Closing an energy window from both sides: 6 electrons in 5 orbitals of the cyclopentadienide ion with its C5–H10 bond stretched to 1.95 Å

The cyclopentadienide ion (C₅H₅⁻, SMILES c1cc[cH-]c1, with its heavy atoms numbered from the left), with its C5–H10 bond stretched from 1.09 to 1.95 Å. Bond lengths in Å: C1–C2, C4–C5, C1–C5 1.39. We keep 6 electrons in 5 delocalized RHF/6-31G orbitals, named by their main parts, and freeze the other 30. Filled in the mean field: 1 = π(C1–C5–C4) + π(C1–C2), 2 = σ(C5–H10), 3 = π(C1–C5–C4) − π(C1–C2). Empty: 4 = σ*(C5–H10), 5 = π*(C2–C1–C5).

H = Σ h_pq E_pq + ½ Σ (pq|rs)(E_pq E_rs − δ_qr E_ps), where E_pq = a_p†a_q + b_p†b_q, and a and b annihilate up and down electrons. Our bounds are for this finite model, defined by these rounded integrals, with h_pq = h_qp, (pq|rs) = (qp|rs) = (rs|pq) and all others zero. All energies are in millihartree.
h11 = −1700, h22 = −1603, h33 = −1428, h44 = −1507, h55 = −1203, h13 = −112, h15 = −12, h24 = −242, h35 = −116
(11|11) = 409, (11|22) = 247, (11|33) = 319, (11|44) = 310, (11|55) = 390, (22|22) = 475, (22|33) = 221, (22|44) = 468, (22|55) = 221, (33|33) = 343, (33|44) = 274, (33|55) = 337, (44|44) = 544, (44|55) = 277, (55|55) = 416
(12|12) = 5, (13|13) = 69, (14|14) = 8, (15|15) = 80, (23|23) = 5, (24|24) = 152, (25|25) = 5, (34|34) = 7, (35|35) = 71, (45|45) = 7
(11|13) = 3, (11|15) = −38, (11|24) = 77, (11|35) = 29, (22|13) = 57, (22|15) = 23, (22|24) = −32, (22|35) = 52, (33|13) = −1, (33|15) = 32, (33|24) = 66, (33|35) = −18, (44|13) = 81, (44|15) = 38, (44|24) = 49, (44|35) = 74, (55|13) = −30, (55|15) = −28, (55|24) = 68, (55|35) = −11
(12|14) = 6, (12|23) = 5, (12|25) = 4, (12|34) = 6, (12|45) = 5, (13|15) = 23, (13|24) = 29, (13|35) = 56, (14|23) = 5, (14|25) = 5, (14|34) = 7, (14|45) = 7, (15|24) = 18, (15|35) = −14, (23|25) = 5, (23|34) = 6, (23|45) = 5, (24|35) = 27, (25|34) = 5, (25|45) = 5, (34|45) = 7

We want a narrow window on the energy E of the lowest singlet. Is the lower bound or the trial state more at fault? The variational 2-RDM (two-electron reduced density matrix) lower bound, or bootstrap, is a semidefinite program. Its unknowns are the one- and two-body moments (expectation values), and it minimizes ⟨H⟩ under conditions that the true state meets. The moments that it finds, the minimizer, need not be those of any state. They can be taken real, and averaged over spin rotations and the changes of orbitals' signs that leave H unchanged. We start with the sum rules ⟨N⟩ = 6, ⟨E_pq N⟩ = 6⟨E_pq⟩ and ⟨S²⟩ = 0, and with ⟨O†O⟩ ≥ 0 for every O that removes two electrons (the P condition), adds two (Q) or moves one (G). At each step we try further conditions, going on to larger ones, up to a limit, if none gains much. We shortlist them by their results, and from that list keep the cheapest that gains at least two thirds as much as the best. We then try some larger trial states, and take the smallest that would gain more than that condition did. As if full CI were out of reach, we allow at most 42 coefficients.

For orbital 1, say, α1 = a1†a1, β1 = b1†b1, α1′ = 1 − α1, n1 = E11, m1 = 2 − n1, S1 is its spin, and z1, s1 and d1 project on zero, single and double occupation. A configuration lists the number of electrons in each orbital. The upper bound comes from a cheap configuration-interaction (CI) trial state, here CI in the configurations 22200, 20220 and 02202, at −5282.106. Its main configurations, with their weights rounded down, are 22200 95.4%, 20220 3.9%, 02202 0.60%. We start from the minimizer's likeliest configuration, and add others, now and later, in order of their gains in perturbation theory. Numbers are computed in floating point unless they are called proved. Proved bounds are rounded outwards. Unproved energies and gains can be off by 1 in their last digit, as we round them so that they add up. Working uses the printed numbers, an expectation value given without working uses the unrounded moments, and a 0 may be a small number rounded.

Step 1. P, Q and G give −5294.752, which leaves a gap of 12.646. We show a few of the moments, rounded, in units of 10⁻⁴. We mostly pick ones that differ a lot from the trial state's, or that a test below depends on.
moment | meaning | trial state | minimizer
d5 | π*(C2–C1–C5) doubly occupied | 61 | 152
m3 | holes in orbital 3 | 0 | 213
m1m3 | holes in orbital 1 times holes in orbital 3 | 0 | 68
m3n5 | holes in orbital 3 times electrons in π*(C2–C1–C5) | 0 | 400
S2·S5 | spin correlation of σ(C5–H10) and π*(C2–C1–C5) | 0 | 22
E31² | a pair from orbital 1 to orbital 3 | 0 | 141
E53² | a pair from orbital 3 to π*(C2–C1–C5) | 0 | −1707
Against the trial state, the minimizer changes the terms of H that move no electrons by +14.57. Among the others, it saves most on moving a pair from orbital 3 to π*(C2–C1–C5) (−12.12), then two electrons from σ(C5–H10) and orbital 3 to σ*(C5–H10) and π*(C2–C1–C5) (−5.51).
With K = n4 + n5 electrons excited, ⟨K(K − 1)⟩/⟨K⟩ would be 1 for double excitations alone. It is 1.00 in the trial state and 1.22 in the minimizer, whose excitations come in larger bunches.

Erdahl's T1 condition is ⟨O†O + OO†⟩ ≥ 0 for any sum O of products of three annihilators. The three-body terms cancel. T2 is like T1, but for products of a creator followed by two annihilators. The negative eigenvalues of the whole T1 matrix, over spin orbitals, add up to −281 in those units, with most weight on products of the orbitals 355 (14%), 244 (9%), 245 (9%) and 345 (7%). Those of T2 add up to −2486, led by 1†35 (5%), 5†45 (4%), 5†24 (4%) and 5†25 (4%).

To find the numbered tests, we scan thousands of simple inequalities at the minimizer, and pick a few that it breaks, favouring short ones with a large estimated gain.

(1) An orbital that is empty or doubly occupied acts as a spin ½ (Anderson's pseudospin), which adding a pair flips. W = ¼[(n1 − 1)(n3 − 1) + (E13² + E31²)] is a product of the pseudospins of orbitals 1 and 3. It is ¼ or −¾ if neither is singly occupied, and otherwise 0. So W ≤ ¼(1 − s3).
⟨¼(1 − s3) − W⟩ = ⟨¼ m1 + ½ z3 − ¼ m1m3 − ½ E31²⟩ = ¼(168) + ½(77) − ¼(68) − ½(141) = −7, which is impossible. The trial state gives 30. Mixing in 7/37 ≈ 19% of the trial state would repair it, so alone it can close at most that much of the gap.

(2) The spin of σ(C5–H10) can couple to π*(C2–C1–C5) only while that holds one electron, and S2·S5 is −¾ in a singlet and ¼ in a triplet. So S2·S5 ≤ ¼ s5.
⟨¼ s5 − S2·S5⟩ = ¼(37) − 22 = −12.75, which is impossible. The trial state gives 0.

T2′ extends T2 by letting each of its two squares add its own single annihilators, on any of the same orbitals, to O. Braces limit O to some orbitals. Three sets in braces give the orbitals for each of O's three factors. Doublet or quartet limits O to that spin. We can ask that a few orbitals have a positive reduced density matrix, with only the electron numbers and spins that the other orbitals can complete. Its higher moments are new unknowns, shared with any other condition on those orbitals.
A condition's cost is its number of Lagrange multipliers: one for an equation or inequality, and r(r + 1)/2 for each spin block with r rows, which makes 1000 for P, Q and G. Its least eigenvalue is that of its matrix at the current minimizer, in the moments' units, with a row for each distinct product of operators. Its gain is the rise in the bound when we add it and solve again. A density matrix has a row for each allowed state. Higher moments are chosen to make the least eigenvalue as large as possible, even where kept conditions share them.
To search for good orbitals for a type of condition, we estimate the gains of many choices, solve with up to three of the most promising, and list the best. Other candidates may just take the orbitals of a numbered test. In all we solve with 15 conditions, and list 8.
condition | cost | least eigenvalue | gain
(1) alone | 1 | – | 0.049
density matrix of {1,3} | 15 | −5.3 | 0.152
density matrix of {2,5} | 15 | −6.2 | 0.087
(2) for every choice of orbitals | 20 | – | 0.087
T1 on {1,3,5} | 37 | −18 | 0.406
quartet T1 | 55 | 0 | 0.000
T2′ on {1,3} | 81 | −15 | 0.097
T2 on {1,3,5}†{2,4}{2,4} | 84 | −28 | 0.378
We keep T1 on {1,3,5}, and the gap falls to 12.240.

We can also lower the upper bound. The trial state has 3 coefficients, one for each spin-adapted configuration, and we try some with more.
trial state | coefficients | fall in energy
the same CI with 22002 and 21111 added | 6 | 6.485
CI with no singly occupied orbital (DOCI) | 10 | 5.884
CISD (up to two electrons moved from 22200) | 28 | 9.566
multireference CISD (up to two electrons moved from 22200 or 20220) | 39 | 10.768
We move to the same CI with 22002 and 21111 added, at −5288.591, and the gap falls to 5.755.

Step 2. The unit is now 10⁻⁵.
moment | meaning | trial state | minimizer
d5 | π*(C2–C1–C5) doubly occupied | 1091 | 1528
n4 | electrons in σ*(C5–H10) | 7642 | 9233
n5 | electrons in π*(C2–C1–C5) | 2363 | 3395
S2·S5 | spin correlation of σ(C5–H10) and π*(C2–C1–C5) | 45 | 202
E42² | a pair from σ(C5–H10) to σ*(C5–H10) | −37651 | −40168
⟨K(K − 1)⟩/⟨K⟩ is 1.16, against 1.00 in the trial state.

The negative eigenvalues of T1 add up to −1890, led by 245 (18%), 145 (14%), 234 (8%) and 244 (8%). Those of T2 add up to −17361, led by 4†24 (5%), 5†45 (5%), 2†24 (4%) and 1†14 (4%).

(3) W = S3·S5 − 2 S2·S5 vanishes unless π*(C2–C1–C5) has an unpaired electron. If only orbital 3 has one too, W ≥ −¾, and if only 2 has, W ≥ −½. If both have, W is −¼ in the quartet and ¼ ± ½√7 in the doublets. So, rounding down, W ≥ −(9/8) s5.
⟨(9/8) s5 + S3·S5 − 2 S2·S5⟩ = (9/8)(340) + (−185) − 2(202) = −206.5, which is impossible. The trial state gives 21.4.

(4) The spin of π*(C2–C1–C5) can't pair fully with orbital 3 and σ*(C5–H10) at once. They have spin j ≤ 1, and its product with a spin ½ is at least −(j + 1)/2. So S5·(S3 + S4) ≥ −s5.
⟨s5 + S3·S5 + S4·S5⟩ = 340 + (−185) + (−201) = −46, which is impossible. The trial state gives 0.

We solve with 12 conditions, and list 9.
condition | cost | least eigenvalue | gain
(4) for every choice of orbitals | 30 | – | 0.022
quartet T1 | 55 | 0 | 0.000
(3) for every choice of orbitals | 60 | – | 0.055
T2′ on {2,5} | 81 | −216 | 0.080
T2 on {1,3,5}†{2,4}{2,4} | 84 | −192 | 0.337
density matrix of {2,3,5} | 91 | −19 | 0.114
density matrix of {3,4,5} | 91 | −5.7 | 0.051
density matrix of {2,4,5} | 91 | −23 | 0.248
T2 on {2,3,5}†{2,4}{2,5} | 276 | −200 | 0.183
We keep T2 on {1,3,5}†{2,4}{2,4}, and the gap falls to 5.418.

trial state | coefficients | fall in energy
CI with a fixed number of electrons in each group of orbitals (2 in {1}, 2 in {2,4}, 2 in {3,5}) | 10 | −3.395
the same CI with 21210, 12102, 11211 and 20022 added | 11 | 3.325
the same CI with 21210, 12102, 11211, 20022, 00222, 20121, 11112 and 12120 added | 16 | 4.047
CISD (up to two electrons moved from 22200) | 28 | 3.081
We move to the same CI with 21210, 12102, 11211 and 20022 added, at −5291.916, and the gap falls to 2.093.

Step 3. The unit is now 10⁻⁴.
moment | meaning | trial state | minimizer
d5 | π*(C2–C1–C5) doubly occupied | 133 | 147
z2 | σ(C5–H10) empty | 401 | 420
m1n4 | holes in orbital 1 times electrons in σ*(C5–H10) | 8 | 91
n4n5 | electrons in σ*(C5–H10) times electrons in π*(C2–C1–C5) | 42 | 127
E51² | a pair from orbital 1 to π*(C2–C1–C5) | −1417 | −1612
Against the trial state, the minimizer changes the terms of H that move no electrons by +3.96. Among the others, it saves most on moving a pair from orbital 1 to π*(C2–C1–C5) (−1.56), then a pair from σ(C5–H10) to σ*(C5–H10) (−1.28), then two electrons from σ(C5–H10) and orbital 3 to σ*(C5–H10) and π*(C2–C1–C5) (−0.71).

The negative eigenvalues of T1 add up to −118, led by 145 (19%), 244 (14%), 355 (11%) and 155 (11%). Those of T2 add up to −1301, led by 2†15 (5%), 5†45 (5%), 1†12 (5%) and 5†25 (5%).

(5) This tests the spins and occupations of σ(C5–H10), σ*(C5–H10) and π*(C2–C1–C5) with the T2 operators u = b2†a2a4, v = b5†a4a5 and w = b5†a2a5, writing (u,v) for ⟨u†v + vu†⟩.
(u,u) = ⟨α2β2′α4 + α2′β2α4′⟩ = ⟨α2′ − α2′β2′ − α2′α4 + β2′α4⟩ = 445 − 420 − 444 + 423 = 4
(v,v) = ⟨α4α5β5′ + α4′α5′β5⟩ = ⟨β5 + α4α5 − α4β5 − α5β5⟩ = 162 + 25 − 38 − 147 = 2
(w,w) = ⟨α2α5β5′ + α2′α5′β5⟩ = ⟨α5 − α2′α5 + α2′β5 − α5β5⟩ = 162 − 17 + 26 − 147 = 24
(u,v) = ⟨a2†b5†b2a5⟩ = −10
(u,w) = ⟨−a4†b5†b2a5⟩ = −6
(v,w) = ⟨a4†a2α5 − a4†a2β5⟩ = −6 − 0 = −6
For O = 3u + 3v + w, (O,O) = 9(4) + 9(2) + 24 + 18(−10) + 6(−6) + 6(−6) = −174, which is impossible. The trial state gives 21.4.

(6) W = S4·S5 − 2 S2·S5 vanishes unless π*(C2–C1–C5) has an unpaired electron. If only orbital 4 has one too, W ≥ −¾, and if only 2 has, W ≥ −½. If both have, W is −¼ in the quartet and ¼ ± ½√7 in the doublets. So, rounding down, W ≥ −(9/8) s5.
⟨(9/8) s5 + S4·S5 − 2 S2·S5⟩ = (9/8)(30) + (−19) − 2(15) = −15.25, which is impossible. The trial state gives 4.

We solve with 9 conditions, and list 7.
condition | cost | least eigenvalue | gain
quartet T1 | 55 | 0 | 0.000
(6) for every choice of orbitals | 60 | – | 0.041
density matrix of {2,4,5} | 91 | −1.6 | 0.209
T2 on {2,5}†{2,5}{4,5} | 126 | −10 | 0.108
density matrices of {1,2,5}, {2,3,5} and {2,4,5} | 273 | −1.6 | 0.227
density matrix of {1,2,3,4} | 475 | −1.0 | 0.547
T2 on {1,2,3,5}†{2,4}{2,5} | 484 | −12 | 0.165
We keep the density matrix of {1,2,3,4}, and the gap falls to 1.546.

trial state | coefficients | fall in energy
the same CI with 00222 and 20121 added | 13 | 0.568
the same CI with 00222, 20121, 11112 and 12201 added | 16 | 0.722
the same CI with 00222, 20121, 11112, 12201, 12120, 10221, 02220 and 22020 added | 20 | 0.996
CI with at most two singly occupied orbitals | 40 | −1.577
We move to the same CI with 00222 and 20121 added, at −5292.484, and the gap falls to 0.978.

Step 4.
moment | meaning | trial state | minimizer
m3 | holes in orbital 3 | 167 | 190
n5 | electrons in π*(C2–C1–C5) | 306 | 326
m1n4 | holes in orbital 1 times electrons in σ*(C5–H10) | 19 | 45
E42² | a pair from σ(C5–H10) to σ*(C5–H10) | −3958 | −3982
E42E53 | electrons from σ(C5–H10) to σ*(C5–H10) and from orbital 3 to π*(C2–C1–C5) | −798 | −898

The negative eigenvalues of T1 add up to −60, led by 245 (17%), 355 (15%), 244 (13%) and 145 (12%). Those of T2 add up to −470, led by 5†24 (9%), 5†45 (6%), 4†24 (6%) and 2†24 (6%).

We solve with 10 conditions, and list 5.
condition | cost | least eigenvalue | gain
quartet T1 | 55 | 0.26 | 0.000
density matrices of {1,2,5}, {2,3,5} and {2,4,5} | 273 | −0.63 | 0.024
density matrix of {2,3,4,5} | 475 | −0.80 | 0.242
T2′ on {1,3,5} | 606 | −1.1 | 0.009
T2 on {1,2,3,4,5}†{2,4}{2,4,5} | 940 | −7.2 | 0.089
We keep the density matrix of {2,3,4,5}, and the gap falls to 0.736.

trial state | coefficients | fall in energy
the same CI with 11112 and 12201 added | 16 | 0.154
the same CI with 11112, 12201, 12120 and 10221 added | 18 | 0.308
the same CI with 11112, 12201, 12120, 10221, 02220, 22020, 01212 and 10122 added | 22 | 0.465
multireference CISD (up to two electrons moved from 22200 or 20220) | 39 | 0.390
We move to the same CI with 11112, 12201, 12120 and 10221 added, at −5292.792, and the gap falls to 0.428.

We stop here, at our limit of four steps.

These four additions cost 1071. Leaving out each addition in turn would lose 0.004, 0.036, 0.263 and 0.242. For comparison, with the last trial state, P, Q and G would leave 0.672 with all of T1 at a cost of 875, or 0.214 with all of T2′ at a cost of 10455.

For the conditions that we kept, the Lagrange multipliers write H as a constant plus terms with nonnegative expectation values (a sum-of-squares certificate, too long to print). Rounding them and the trial state, checking in exact arithmetic and rounding the result outwards proves −5293.221 ≤ E ≤ −5292.792.
Evaluating the certificate in the trial state shows where the remaining gap is, rounded so as to add up: 0.030 in P, 0.153 in Q, 0.045 in G, 0.019 in T1 on {1,3,5}, 0.013 in T2 on {1,3,5}†{2,4}{2,4}, 0.113 in the density matrix of {1,2,3,4} and 0.055 in the density matrix of {2,3,4,5}. Full CI, which is affordable here, gives −5292.993, so 0.201 of the gap is the trial state's own error.